Weighted clusters for the spin-1 bilinear-biquadratic model on the pyrochlore lattice, b = −2

Spins 1 sit on the infinite pyrochlore lattice (corner-sharing tetrahedra). Its 3D cell has four sites (A1 to A4), and A2(0,0,−1) is A2 shifted by (0,0,−1) cells. Each cell's twelve bonds are equivalent, with J = 1: A1–A2, A1–A2(0,0,−1), A1–A3, A1–A3(1,0,0), A1–A4, A1–A4(0,1,0), A2–A3, A2–A3(1,0,1), A2–A4, A2–A4(0,1,1), A3–A4, A3–A4(−1,1,0).
H = Σ J [Sᵢ·Sⱼ + b (Sᵢ·Sⱼ)²] counts each bond once, with b = −2 and ħ = 1. Bound the ground-state energy per site, e.

Bounds are rounded outwards (lower ones down, upper ones up), and a tiny safety margin can shift even round values. Unless stated otherwise, gaps and percentages come from the printed numbers.

Let c be the mean of ⟨S·S⟩ over the bonds and q that of ⟨(S·S)²⟩ over the bonds. Then e = 3c − 6q. One bond has S·S = −2, −1, 1 at total spin 0, 1, 2, with levels −10, −3, −1. Term by term, e ≥ −3 × 10 = −30.0000.

Any state bounds e from above. These repeat a unit along the given cell vectors, perhaps with commuting or disjoint gates on top, so that interval arithmetic can evaluate them on the infinite lattice.
optimized unit | repeated by | e ≤
four unentangled spins | (1,0,0) (0,1,0) (0,0,1) | −12 + 10⁻⁶
two 10-site clusters | (1,0,0) (1,−2,1) (0,1,2) | −13.3863
two 10-site clusters joined by five 3-site gates | (1,0,0) (1,−2,1) (0,1,2) | −13.8816

For Anderson's cluster bound, spread one cell's total couplings, 12 for c and −24 for q, over the matching terms in a cluster, to make an operator W. Averaged over its symmetry copies, ⟨W⟩ = 4e in the ground state, so e ≥ λ/4 for its lowest eigenvalue λ. The weights can be tuned, and other terms added with weights that cancel over equivalent places, since neither changes that average. These are six of 30 clusters tried with tuned weights, each the best trade-off of bound and simplicity in its size range, except III, picked as a weaker contrast:
I, a triangle: A1, A2, A4
II, A1 with four of its six neighbours: A1, A2(0,0,−1), A3(1,0,0), A4(0,1,0), A2
III, a hexagon: A1, A2, A3(1,0,1), A1(1,0,1), A2(1,0,0), A3(1,0,0)
IV, A1 with its six neighbours: A1, A2, A3, A4, A2(0,0,−1), A3(1,0,0), A4(0,1,0)
V, A1 with its six neighbours and one further site: A1, A2(0,0,−1), A3(1,0,0), A4(0,1,0), A2, A3, A4, A1(0,0,−1)
VI, a bond with its eight neighbours: A1, A2, A3, A4, A1(0,0,1), A2(0,0,−1), A3(1,0,0), A4(0,1,0), A3(1,0,1), A4(0,1,1)

The table has certified lower bounds on e, with the number of free weights in brackets. The gap is from a row's best bound to the best trial state's energy, relative to 5.8816, that state's depth below the infinite-temperature energy −8.
cluster | sites | bonds | equal weights | tuned weights | added pair terms | added four-site terms | gap | seconds
I | 3 | 3 | −18.0001 | none free | none free | not run | 70% | <0.1
II | 5 | 7 | −17.1025 | −16.0180 (8) | none free | −16.0180 (9) | 36% | 0.1
III | 6 | 6 | −20.9479 | none free | none free | none free | 120% | <0.1
IV | 7 | 12 | −16.2016 | −14.9776 (2) | none free | none free | 19% | 0.3
V | 8 | 13 | −16.5787 | −14.9753 (16) | −14.9591 (26) | −14.9589 (79) | 18% | 52
VI | 10 | 18 | −16.2548 | −14.7778 (12) | −14.6866 (18) | not run | 14% | 21
On VI, tuned weights close 62% of the gap from −16.2548 and added pair terms 3.8%. The 5 sites of II beat the 6 of III by 4.9299.

Number the sites of VI from 1 to 10. Each row's terms share its weight evenly.
for | terms | equal weight | mean in a ground state of that W | tuned weight
c | 1–2 | 2/3 | −0.307 | −4.59
c | 1–3, 1–4, 2–3, 2–4 | 8/3 | −0.133 | 7.93
c | 1–6, 2–5 | 4/3 | −0.569 | 0.37
c | 1–7, 1–8, 2–9, 2–10 | 8/3 | −0.569 | 0.74
c | 3–4 | 2/3 | −1.589 | 1.79
c | 5–9, 5–10, 6–7, 6–8 | 8/3 | −0.663 | 4.02
c | 7–8, 9–10 | 4/3 | −0.663 | 1.74
q | 1–2 | −4/3 | 1.795 | −9.62
q | 1–3, 1–4, 2–3, 2–4 | −16/3 | 1.846 | −3.8
q | 1–6, 2–5 | −8/3 | 2.518 | −5.21
q | 1–7, 1–8, 2–9, 2–10 | −16/3 | 2.518 | −10.44
q | 3–4 | −4/3 | 3.589 | 0.99
q | 5–9, 5–10, 6–7, 6–8 | −16/3 | 2.663 | 2.9
q | 7–8, 9–10 | −8/3 | 2.663 | 1.18
Equal weights let q be 1.795 on 1–2 but 3.589 on the equivalent 3–4. Tuning gives these two terms the weights −9.6 and 0.99, and both means become 2.268 in a mixture of the tuned W's lowest states. For total Sᶻ = 0, 1, 2, 3, 4, W's lowest levels are −59.1138, −59.1122, −59.1105, −58.9370, −58.9370, and no other sector goes below the least of them. With these rounded weights, interval Cholesky factorization proves W ≥ −59.1139, so e ≥ −14.7785. The table's −14.7778 comes from a separate certificate, with the weights tuned to seven decimals.

That optimum still tells apart operators that the lattice makes equivalent. Added terms equalize the sets (a) and (b) in turn, each the best of up to four tried, using three of the six further free weights.
set | added terms | mean just before its turn | weight
(a) | (S·S)² on 1–9, 1–10, 2–7, 2–8 | 1.812 | −3.93
(a) | (S·S)² on 3–5, 3–6, 4–5, 4–6 | 1.927 | 1.97
(a) | (S·S)² on 3–8, 3–10, 4–7, 4–9 | 1.927 | 1.96
(b) | (S·S)² on 1–5, 2–6 | 1.791 | −1.96
(b) | (S·S)² on 3–7, 3–9, 4–8, 4–10 | 2.013 | 1.96
The 14 earlier weights are now 4.57, −5.29, 1.62, 3.41, 1.76, 3.58, 2.35, −0.8, −15.46, −4.27, −8.43, 1.93, 1.66, 1.37. With this rounding, W ≥ −58.7552, so e ≥ −14.6888, a gain of 0.0897. With unrounded weights, the two steps bring 40% and 60% of the gain. The table's −14.6866 comes from a separate certificate, with all 18 free weights tuned to seven decimals.

The best lower bound is the table's entry for VI with added pair terms, whose certificate isn't printed. So −14.6866 ≤ e ≤ −13.8816, which is 1.8816 to 2.6866 below the unentangled state's −12.
uncertified mean | optimum of cluster VI | best trial state | difference × coefficient in e
c | −0.4016 | −0.3139 | 0.2631
q | 2.2470 | 2.1567 | 0.5418
The last column adds up to 0.8049, which differs from cluster VI's gap of 0.8050 owing to rounding.

Retuning cluster V, without added terms, at other values of b gives these bounds, beside its uncertified means:
b | e ≥ | c | q
−3.5 | −25.3847 | −0.36 | 2.31
−3 | −21.9133 | −0.36 | 2.31
−2.5 | −18.4431 | −0.37 | 2.31
−1.5 | −11.5121 | −0.38 | 2.31
−1 | −8.0709 | −0.42 | 2.27
0 | −1.6667 | −0.56 | 1.64
Used as a trial state at another b, the original ground state has energy e + (3q)(b + 2), which can't be below that row's bound. Since e ≤ −13.8816, b = 0 gives q ≥ (−1.6667 + 13.8816)/6 ≥ 2.035 and b = −3.5 gives q ≤ (−25.3847 + 13.8816)/(−4.5) ≤ 2.557.